Boundary terms in a cluster bound for the ionic Hubbard model on a two-dimensional net with triangles, pentagons and three sites per cell at n = 1

Spin-½ electrons move on an infinite two-dimensional lattice with sites A, B and C in each cell. Each cell's bonds, with the far end's cell offset in brackets, are of five types:
  α: A–C, C–A(0,1)
  β: B–C, C–B(0,1)
  γ: B–A(1,0)
  δ: A–A(0,1)
  ζ: C–C(0,1)
Coordination numbers are 5 for A, 3 for B, and 6 for C.

  H = −Σ_bonds t T_ij + Σ_sites [U d_i + ε n_i],

with T_ij = Σ_σ (c†_iσ c_jσ + h.c.), n_i = n_i↑ + n_i↓ and d_i = n_i↑ n_i↓. Here t = 1 and U = 10; ε = 2 on A; ε = −2 on B and C. There is n = 1 electron per site, and e is the ground-state energy per site.

Take the clusters I = C00 A01 B01 C01 A11 and II = C00 B01 C01 A10 A11, with sites numbered 1 to 5 in that order. Sites are named by position, so B10 is site B of cell (1,0). Which equalities between the means of equivalent operators raise their lower bound on e most, once the weights of H's own terms are optimized?

Bounds are rounded outwards (lower ones down, upper ones up). Gaps and percentages come from the printed numbers.

Averaging a ground state over the lattice's symmetries keeps its energy and gives equivalent terms equal means. So if a cluster operator h has the same total coefficient, for each type of term, as one cell of H − μ Σ n_i, then 3e − 3μ = ⟨h⟩, which is at least the lowest level λ of h over all sectors of particle number and Sᶻ. Each bound has its own best μ, and a cluster's means refer to a mixture of the lowest states of h with the right density. Cluster I has the bonds α 12 24, β 13 34, γ 35, ζ 14. Cluster II has the bonds β 12 23, γ 25, δ 45, ζ 13. Equal weights on all their symmetric copies give
  h on I = −(T_12 + T_24) − (1/3)(T_13 + T_14 + T_34 + T_35) + (5/3)(d_1 + d_2 + d_4 + d_5) + (10/3) d_3 + (1/3)(n_2 + n_5) − (2/3) n_3 − (1/3)(n_1 + n_4) − μ[(1/6)(n_1 + n_2 + n_4 + n_5) + (1/3) n_3],
  h on II = −(2/3)(T_12 + T_13 + T_23 + T_25) − T_45 + (10/3)(d_1 + d_3 + d_4 + d_5) + (20/3) d_2 + (2/3)(n_4 + n_5) − (4/3) n_2 − (2/3)(n_1 + n_3) − μ[(1/3)(n_1 + n_3 + n_4 + n_5) + (2/3) n_2],
and, adding the two λ, e ≥ −2.0005 at μ ≈ 3.06. The largest sector has 100 states. Some of the means that should agree are (uncertified)
  d_2 in I 0.099, d_5 in I 0.020, d_4 in II 0.086, d_5 in II 0.094;
  n_2 in I 0.782, n_5 in I 0.964, n_4 in II 0.995, n_5 in II 0.993;
  d_3 in I 0.064, d_2 in II 0.049;
  d_1 in I 0.167, d_1 in II 0.056, d_3 in II 0.056;
  n_1 in I 1.053, n_1 in II 0.988, n_3 in II 0.988;
  T_13 in I 0.225, T_12 in II 0.255, T_23 in II 0.255;
  T_35 in I 0.994, T_25 in II 0.416;
  T_14 in I 0.319, T_13 in II 1.236.
The optimized weights, at μ = 4.06, round to
  h on I = −2(T_12 + T_24)/2 − 1.88(T_13 + T_34)/2 − 0.44 T_35 − 1.01 T_14 + 2.46 d_2 − 0.12 d_5 + 7.54 d_3 + 9.93(d_1 + d_4)/2 − 1.33 n_2 + 0.09 n_5 − 4.84 n_3 − 6.05(n_1 + n_4)/2.
  h on II = −0.12(T_12 + T_23)/2 − 0.56 T_25 − T_45 + 0.01 T_13 + 3.09 d_4 + 4.57 d_5 + 2.46 d_2 + 0.07(d_1 + d_3)/2 − 0.18 n_4 − 0.64 n_5 − 1.22 n_2 − 0.01(n_1 + n_3)/2.
With 0, 1, 2, … electrons the lowest levels are about 0.00, −6.01, −10.88, −13.41, −14.170, −14.168, −14.161, −13.29, −11.06, −8.11, −4.45 on I; 0.00, −1.80, −3.01, −3.075, −3.090, −3.094, −3.079, −3.00, −1.74, 1.48, 6.09 on II. The proved minima give e ≥ [−14.1700 − 3.0944 + 4.06 × 3]/3 = −1.6948. A separate certificate, not shown, has less rounded coefficients, and its own minima over all particle numbers give −1.6941.

Upper bounds come from trial states. Uncorrelated sites, filled at random so as to minimize just the on-site terms, have energy −2/3. A Hartree–Fock state in a tripled cell (local spins up to 0.47, hardly any net spin) gives e ≤ −1.0418. Separate strips holding 6/7 of the bonds, in matrix-product states of bond dimension 120, give e ≤ −1.0573. A gap is the distance from a lower bound to −1.0573, relative to the energy −2/3 + 1.0573 ≈ 0.3906 gained over the uncorrelated sites.

If operators F and G are equivalent in the lattice, a multiple of F − G may be added to h, and the best one forces ⟨F⟩ = ⟨G⟩. Below, operators are averaged over the permutations generated by (1 4) in I. We write S_i for the spin at i, X_ij = Σ_σ (c†_iσ c_jσ + h.c.) n_i,−σ, Y_ij = Σ_σ (c†_iσ c_jσ + h.c.)(n_i,−σ − n_j,−σ)² and S_ij = ½ c†_i σ c_j + h.c. (σ being the Pauli matrices). For the five types of operator whose means disagree most, among simple ones on up to three orbitals, imposing just the most violated relation gives
  T_15 in I − T_14 in II, with mean 0.4394: e ≥ −1.6858;
  S_3·S_14 in I − S_2·S_13 in II, with mean 0.433: e ≥ −1.6879;
  X_15 in I − X_14 in II, with mean 0.355: e ≥ −1.6877;
  Y_15 in I − Y_14 in II, with mean 0.315: e ≥ −1.6873;
  n_4 T_15 in II − n_5 T_14 in II, with mean 0.267: e ≥ −1.6900.
Each step below makes such trials and keeps the best, reoptimizing all coefficients. An arrow is a translation, and ~ another symmetry.
step | F | G | their sites | ⟨F⟩, ⟨G⟩ before | both after | lower bound | its rise as a share of the starting gap
1 | T_15 in I | T_14 in II | C00 A11 ~ C00 A10 | 0.0004, −0.439 | −0.021 | −1.6858 | 1.3%
2 | S_3·S_14 in I | S_2·S_13 in II | B01 C00 C01 → B01 C00 C01 | 0.128, −0.332 | 0.125 | −1.6801 | 0.9%
3 | S_1·S_5 in I | S_1·S_4 in II | C00 A11 ~ C00 A10 | 0.134, −0.102 | 0.035 | −1.6651 | 2.4%
4 | X_15 in II | X_35 in II | C00 A11 ~ C01 A11 | 0.044, −0.228 | −0.087 | −1.6602 | 0.8%
5 | S_3·S_5 in II | S_1·S_5 in II | C01 A11 ~ C00 A11 | 0.057, −0.037 | 0.009 | −1.6572 | 0.5%
6 | S_1·S_4 in I | S_1·S_3 in II | C00 C01 → C00 C01 | 0.179, 0.022 | 0.179 | −1.6559 | 0.2%
7 | X_15 in I | X_14 in II | C00 A11 ~ C00 A10 | −0.028, −0.117 | −0.036 | −1.6543 | 0.3%
8 | Y_35 in I | Y_25 in II | B01 A11 → B01 A11 | 0.446, 0.397 | 0.406 | −1.6523 | 0.3%
9 | S_2·S_5 in II | S_3·S_5 in I | B01 A11 → B01 A11 | −0.102, −0.155 | −0.103 | −1.6516 | 0.1%
10 | X_14 in I | X_31 in II | C00 C01 ~ C01 C00 | 0.192, 0.125 | 0.193 | −1.6512 | 0.1%
11 | n_3 S_1·S_5 in II | n_1 S_4·S_5 in I | C01 C00 A11 ~ C00 C01 A11 | 0.015, −0.017 | −0.002 | −1.6509 | 0.05%
12 | S_1·S_2 in II | S_1·S_3 in I | C00 B01 → C00 B01 | −0.314, −0.368 | −0.369 | −1.6503 | 0.1%
13 | d_1 T_34 in I | d_3 T_12 in II | C00 B01 C01 ~ C01 C00 B01 | 0.025, −0.00001 | 0.024 | −1.6500 | 0.05%
14 | Y_35 in II | Y_15 in I | C01 A11 ~ C00 A11 | −0.016, −0.044 | −0.038 | −1.6497 | 0.05%

At step 5 the largest mismatch, 0.178 between n_3 S_1·S_2 in II and n_1 S_2·S_3 in II, would have gained 0.0012, against 0.0030 for the one kept.

Optimizing the weights of H's terms imposes 16 relations and gives −1.6941. Whole families, with P_ij = c†_i↑ c†_i↓ c_j↓ c_j↑ + h.c. and R_kij = c†_k↑ c†_k↓ (c_i↓ c_j↑ + c_j↓ c_i↑) + h.c., add to that:
family | more relations | lower bound | share of that gap closed
+ S_i·S_j | 7 | −1.6643 | 4.7%
+ n_k S_i·S_j | 13 | −1.6656 | 4.5%
+ S_k·S_ij | 13 | −1.6735 | 3.2%
+ Y_ij | 7 | −1.6738 | 3.2%
+ X_ij | 15 | −1.6746 | 3.1%
+ T_ij | 3 | −1.6801 | 2.2%
+ n_k T_ij | 13 | −1.6804 | 2.2%
+ d_k S_i·S_j | 13 | −1.6836 | 1.6%
+ R_kij | 13 | −1.6874 | 1.1%
+ n_i d_j | 15 | −1.6877 | 1.0%
+ d_k T_ij | 13 | −1.6881 | 0.9%
+ P_ij | 7 | −1.6882 | 0.9%
+ n_i n_j | 7 | −1.6902 | 0.6%
+ n_k n_i n_j | 4 | −1.6919 | 0.3%
+ d_i d_j | 7 | −1.6927 | 0.2%
+ the families on up to two orbitals together | 68 | −1.6458 | 7.6%
The first eight families' largest mismatches at the optimized weights are S_1·S_5 in I 0.138 against S_1·S_4 in II −0.108; n_4 S_1·S_5 in II 0.064 against n_5 S_1·S_4 in II −0.091; S_3·S_14 in I 0.112 against S_2·S_13 in II −0.321; Y_15 in I 0.013 against Y_14 in II −0.302; X_15 in I 0.011 against X_14 in II −0.344; T_15 in I 0.0004 against T_14 in II −0.439; n_4 T_15 in II −0.078 against n_5 T_14 in II −0.345; d_1 S_2·S_3 in II 0.002 against d_1 S_3·S_4 in I −0.035.
The last row took 5 s from a warm start, and the 14 chosen relations reach 92% of its gain over their starting point.

The gap 0.5885 of the best bound splits among the terms of H by the difference of their uncertified means:
term | coefficient per site | mean in the bound | in the best trial state | part of the gap
d_i on A | 10/3 | 0.0682 | 0.0293 | −0.130
n_i on A | 2/3 | 0.9244 | 0.9510 | 0.018
d_i on B | 10/3 | 0.0601 | 0.0306 | −0.098
n_i on B | −2/3 | 1.0219 | 1.0070 | 0.010
d_i on C | 10/3 | 0.0993 | 0.0744 | −0.083
n_i on C | −2/3 | 1.0537 | 1.0421 | 0.008
T_ij on α bonds | −2/3 | 0.9579 | 0.3440 | 0.409
T_ij on β bonds | −2/3 | 0.5337 | 0.4861 | 0.032
T_ij on γ bonds | −1/3 | 0.4484 | 0.0000 | 0.149
T_ij on δ bonds | −1/3 | 1.3630 | 0.5078 | 0.285
T_ij on ζ bonds | −1/3 | 0.1172 | 0.1503 | −0.011

Result: −1.6458 ≤ e ≤ −1.0573, a gap of 151%. The lower bound comes from adding the families on up to two orbitals together, by a separate certificate that is not shown. The best mean-field energy found, −1.0418, is too high by 0.0155 to 0.6040.